A particle in an undecomino

· A · ·
B C D E
F G H ·
I J K ·

A to K are unit squares. Bound the lowest eigenvalue λ of the continuum −∇² in the lettered region, with ψ = 0 on its walls. Which shared edges matter most to the lower bound?

Bounds are rounded outwards (lower ones down, upper ones up). Gaps, losses and percentages come from the printed bounds.

Enlarging the region lowers λ, so the enclosing 4×4 box gives λ ≥ π²(1/16 + 1/16) ≥ 1.233. Rounding it into a disc of the same area 11 also lowers it (Faber–Krahn), so λ ≥ 2.4048²π/11 ≥ 1.651. Along a wall-to-wall chord of length ℓ, the kinetic energy is at least π²/ℓ² per unit probability. Summed over the axis-parallel chords through a point, 1/ℓ² is 1/16 + 1/16 = 1/8 in C; 1/16 + 1/9 = 25/144 in B, D, G and J; 1/9 + 1/9 = 2/9 in F, H, I and K; 1/16 + 1 = 17/16 in A and E. So λ ≥ π²/8 ≥ 1.233.

The inscribed 3×3 rectangle BCDFGHIJK gives λ ≤ 2π²/9 ≤ 2.194. A better trial state mixes the normalized ground states of three rectangles, each extended by zero: u₁ on BCDFGHIJK (3×3, level 2.194), u₂ on ACGJ (1×4, level 10.49) and u₃ on BCDE (4×1, level 10.49). Where they overlap, (∫uᵢuⱼ, ∫∇uᵢ·∇uⱼ) is (0.638, 1.10) for u₁u₂; (0.319, 0.547) for u₁u₃; (0.335, 0.415) for u₂u₃. These are rounded to the safe side, and ψ = 50u₁ + 2u₂ + u₃ has ∫ψ² ≥ 2665.84 and ∫|∇ψ|² ≤ 5813.81, so λ ≤ 2.181.

Hersch's method gives each shared edge its own number p, and adds p∫ψ² over that edge to the energy on one side and −p∫ψ² on the other, which changes nothing in total. Each square then separates into intervals with these Robin coefficients at their ends (∞ at walls), and λ is at least the lowest square's level. The table gives each interval's two coefficients and its ground state, with rounded constants and coordinates measured within the square, and adds up the exact levels, each rounded down.

square | x ends: ground state | y ends: ground state | level ≥
A | (∞, ∞): sin(πx) | (−2.81, ∞): sinh(2.79(1−y)) | 9.869 − 7.778 = 2.091
B | (∞, −0.85): sin(0.661x) | (−0.4, ∞): sin(1.26(1−y)) | 0.436 + 1.598 = 2.034
C | (0.85, 0.75): cos(1.19x − 0.62) | (−0.43, 2.81): sin(0.800(1−y) + 0.28) | 1.406 + 0.640 = 2.046
D | (−0.75, 2.81): sinh(0.168(1−x) + 0.060) | (−0.19, ∞): sin(1.44(1−y)) | −0.029 + 2.072 = 2.043
E | (−2.81, ∞): sinh(2.79(1−x)) | (∞, ∞): sin(πy) | −7.778 + 9.869 = 2.091
F | (∞, −0.61): sin(1.04x) | (0.65, 0.4): cos(0.976y − 0.59) | 1.082 + 0.953 = 2.035
G | (0.61, 0.53): cos(1.02x − 0.54) | (0.67, 0.43): cos(0.998y − 0.59) | 1.038 + 0.996 = 2.034
H | (−0.53, ∞): sin(1.13(1−x)) | (0.66, 0.19): cos(0.867y − 0.65) | 1.284 + 0.751 = 2.035
I | (∞, −0.62): sin(1.03x) | (∞, −0.65): sin(0.990y) | 1.057 + 0.979 = 2.036
J | (0.62, 0.61): cos(1.06x − 0.53) | (∞, −0.67): sin(0.963y) | 1.113 + 0.927 = 2.040
K | (−0.61, ∞): sin(1.04(1−x)) | (∞, −0.66): sin(0.976y) | 1.082 + 0.953 = 2.035

Hence λ ≥ 2.034, set by B and G. Subdividing tightens this. Each row below uses the optimal p on its grid for the lower bound, and Rayleigh–Ritz with piecewise biquadratic functions for the upper one. Graded parts grow as 1:3:5:… from both ends.

parts per side | numbers p | functions | lower | upper | gap/upper | time
1 | 14 | 29 | 2.038 | 2.104 | 3.1% | 6 ms
2 equal | 72 | 145 | 2.052 | 2.094 | 2.0% | 20 ms
4 equal | 320 | 641 | 2.069 | 2.090 | 1.0% | 40 ms
8 equal | 1344 | 2689 | 2.0789 | 2.0881 | 0.44% | 0.3 s
8 graded | 1344 | 2689 | 2.0831 | 2.0873 | 0.20% | 0.1 s
16 graded | 5504 | 11009 | 2.0859 | 2.0872 | 0.062% | 0.7 s

The certificate's 2.034 closes 88% of the gap between Faber–Krahn's 1.651 and the upper bound 2.0872.

The undivided squares give 2.038 with optimal p. Here one edge at a time is held at p = 0, a plain Neumann cut, and the others are re-optimized.

edge | size of its best p | λ ≥ | loss
A–C | 2.82 | 1.777 | 0.261
G–J | 0.67 | 1.878 | 0.160
F–G | 0.61 | 1.895 | 0.143
G–H | 0.53 | 1.915 | 0.123
B–C | 0.85 | 1.927 | 0.111
C–D | 0.75 | 1.942 | 0.096
C–G | 0.44 | 1.943 | 0.095
D–E | 2.82 | 1.967 | 0.071
H–K | 0.66 | 1.996 | 0.042
F–I | 0.65 | 1.999 | 0.039
I–J | 0.62 | 2.003 | 0.035
J–K | 0.61 | 2.004 | 0.034
B–F | 0.40 | 2.019 | 0.019
D–H | 0.19 | 2.032 | 0.006